Partition function of an Ising spin glass on a 3×4 patch of the triangular lattice

Spins σ = ±1 on sites a to l have H = −ΣJσσ′ over 23 bonds.
J = 1: ab, ae, bc, bf, cg, dh, ej, fg, fj, fk, gk, gl, ij, jk
J = −1: af, bg, cd, ch, ef, ei, gh, hl, kl
Bound ln Z at kT = 2.

Bounds are rounded outwards (lower ones down, upper ones up), and the gaps between them come from the printed numbers.

As a trial state, keep only the tree ae, af, bc, ch, dh, fg, fk, gh, hl, ij, jk. Correlations multiply along it, with t = tanh(1/2) = 0.4621, so the other bonds' J⟨σσ⟩ are: ab via fghc, −t⁵; bf via chg, t⁴; bg via ch, −t³; cd via h, t²; cg via h, t²; ef via a, t²; ei via afkj, t⁵; ej via afk, −t⁴; fj via k, t²; gk via f, t²; gl via h, t²; kl via fgh, −t⁴. Gibbs–Bogoliubov adds (6t² − t³ − t⁴)/T to 12 ln 2 + 11 ln cosh(1/2), so ln Z ≥ 10.207. Retuning the tree's correlations gives 10.538, with ch moving most, to −0.82.

If a random tree contains each bond with probability ρ, then H is the mean of tree models with couplings J/ρ, and convexity bounds ln Z from above. With the three trees
ab, bc, bf, cd, cg, ef, ei, fj, gl, hl, jk
af, bg, cg, dh, ef, ej, fg, gk, hl, ij, kl
ab, ae, bc, cd, ch, fj, fk, gh, gk, gl, ij
equally likely, ln Z ≤ 12 ln 2 + (20/3) ln cosh(3/4) + (13/3) ln cosh(3/2) ≤ 13.747. Over all 76,987 spanning trees, ρ is the effective resistance: it runs from 179/461 on fg to about 0.61 on cd. The unrounded values give 13.533.

Any n sites can hold Σρ ≤ n − 1, and within that limit the best ρ evens out |J|/ρ. Taking the densest part each time, and then contracting it, gives the bonds among a, b, c, e, f, g, h, j, k, l, with Σ|J| = 19 for nine tree bonds; then cd, dh, ei, ij, with Σ|J| = 4 for two tree bonds. So ln Z ≤ 12 ln 2 + 9 ln cosh(19/18) + 2 ln cosh(1) ≤ 13.476, whatever the signs.

Splitting Z by the relative signs of some spins merges them into one, which feels the sum of their fields. Each line bounds one branch's ln Z with its own best ρ, after any constant ΣJσσ′/T among the merged spins.
b = g: field a + 2c + 2f − h + k + l; −1/2 + 11 ln 2 + 8 ln cosh(9/8) + 2 ln cosh(1) ≤ 12.249
b = −g: field a + h − k − l; 1/2 + 11 ln 2 + 8 ln cosh(15/16) + 2 ln cosh(3/4) ≤ 11.738
b = g = l: field a + 2c + 2f − 2h; 10 ln 2 + 2 ln cosh(5/4) + 7 ln cosh(1) ≤ 11.2395
b = g = −l: field a + 2c + 2f + 2k; −1 + 10 ln 2 + 2 ln cosh(5/4) + 3 ln cosh(7/6) + 2 ln cosh(1) + 2 ln cosh(3/4) ≤ 10.2853
b = −g = l: field a − 2k; 10 ln 2 + 6 ln cosh(1) + 2 ln cosh(3/4) ≤ 10.0507
b = −g = −l: field a + 2h; 1 + 10 ln 2 + ln cosh(1) + 5 ln cosh(9/10) + 2 ln cosh(3/4) + ln cosh(1/2) ≤ 10.8011
b = g = l = f: field 2c − e − 2h + j + k; 1 + 9 ln 2 + 2 ln cosh(5/4) + ln cosh(1) + 4 ln cosh(7/8) + ln cosh(1/2) ≤ 10.43202
b = g = l = −f: field 2a + 2c + e − 2h − j − k; −1 + 9 ln 2 + 2 ln cosh(5/4) + 6 ln cosh(1) ≤ 9.11250
b = g = −l = f: field 2c − e + j + 3k; 9 ln 2 + ln cosh(3/2) + 4 ln cosh(1) + 2 ln cosh(3/4) + ln cosh(1/2) ≤ 9.46554
b = g = −l = −f: field 2a + 2c + e − j + k; −2 + 9 ln 2 + 6 ln cosh(1) + 2 ln cosh(3/4) ≤ 7.35755
b = −g = l = f: field −e + j − k; 9 ln 2 + 4 ln cosh(7/8) + 2 ln cosh(3/4) + ln cosh(1/2) ≤ 8.24328
b = −g = l = −f: field 2a + e − j − 3k; 9 ln 2 + ln cosh(3/2) + 3 ln cosh(7/6) + ln cosh(1) + 2 ln cosh(3/4) ≤ 9.74230
b = −g = −l = f: field −e + 2h + j + k; 1 + 9 ln 2 + ln cosh(1) + 4 ln cosh(7/8) + 2 ln cosh(3/4) + ln cosh(1/2) ≤ 9.67707
b = −g = −l = −f: field 2a + e + 2h − j − k; 1 + 9 ln 2 + 6 ln cosh(1) + 2 ln cosh(3/4) ≤ 10.35755
The table sums Z over these branches and those of further splits, giving each its own retuned tree for the lower bound. The spins are picked greedily for the upper bound, in an untimed search. Gaps are relative to ln Z − 12 ln 2, which by enumeration is 2.665.
spins merged | ln Z ≥ | ln Z ≤ | gap | time
bg | 10.669 | 12.719 | 77% | 0.1 s
bgl | 10.754 | 12.088 | 50% | 0.2 s
bglf | 10.811 | 11.742 | 35% | 0.3 s
bglfj | 10.905 | 11.189 | 11% | 0.5 s
bglfje | 10.940 | 11.052 | 4.2% | 0.7 s
bglfjeh | 10.949 | 11.038 | 3.3% | 1 s
bglfjehc | 10.983 | 10.984 | 0.038% | 0.2 s

Of twelve rings of 3 bonds, abf, bcg, bfg, efj, eij and gkl are frustrated; of 13 rings of 4 bonds, abfe, aejf, bchg, bfkg, efkj, fglk and ghlk are frustrated. Enumeration gives the levels −15 (×4), −13 (×16), −11 (×54), −9 (×124), … and ln Z = 10.983. Bethe's choice ρ = 1 gives 11.080, which the bounds already show to be too high. At other temperatures, without branching, ln Z is bounded as follows.
T | tree ≥ | exact | reweighted ≤
8 | 8.41 | 8.50 | 8.69
4 | 8.78 | 9.02 | 9.76
1 | 16.73 | 17.02 | 23.87
1/2 | 31.42 | 31.46 | 46.70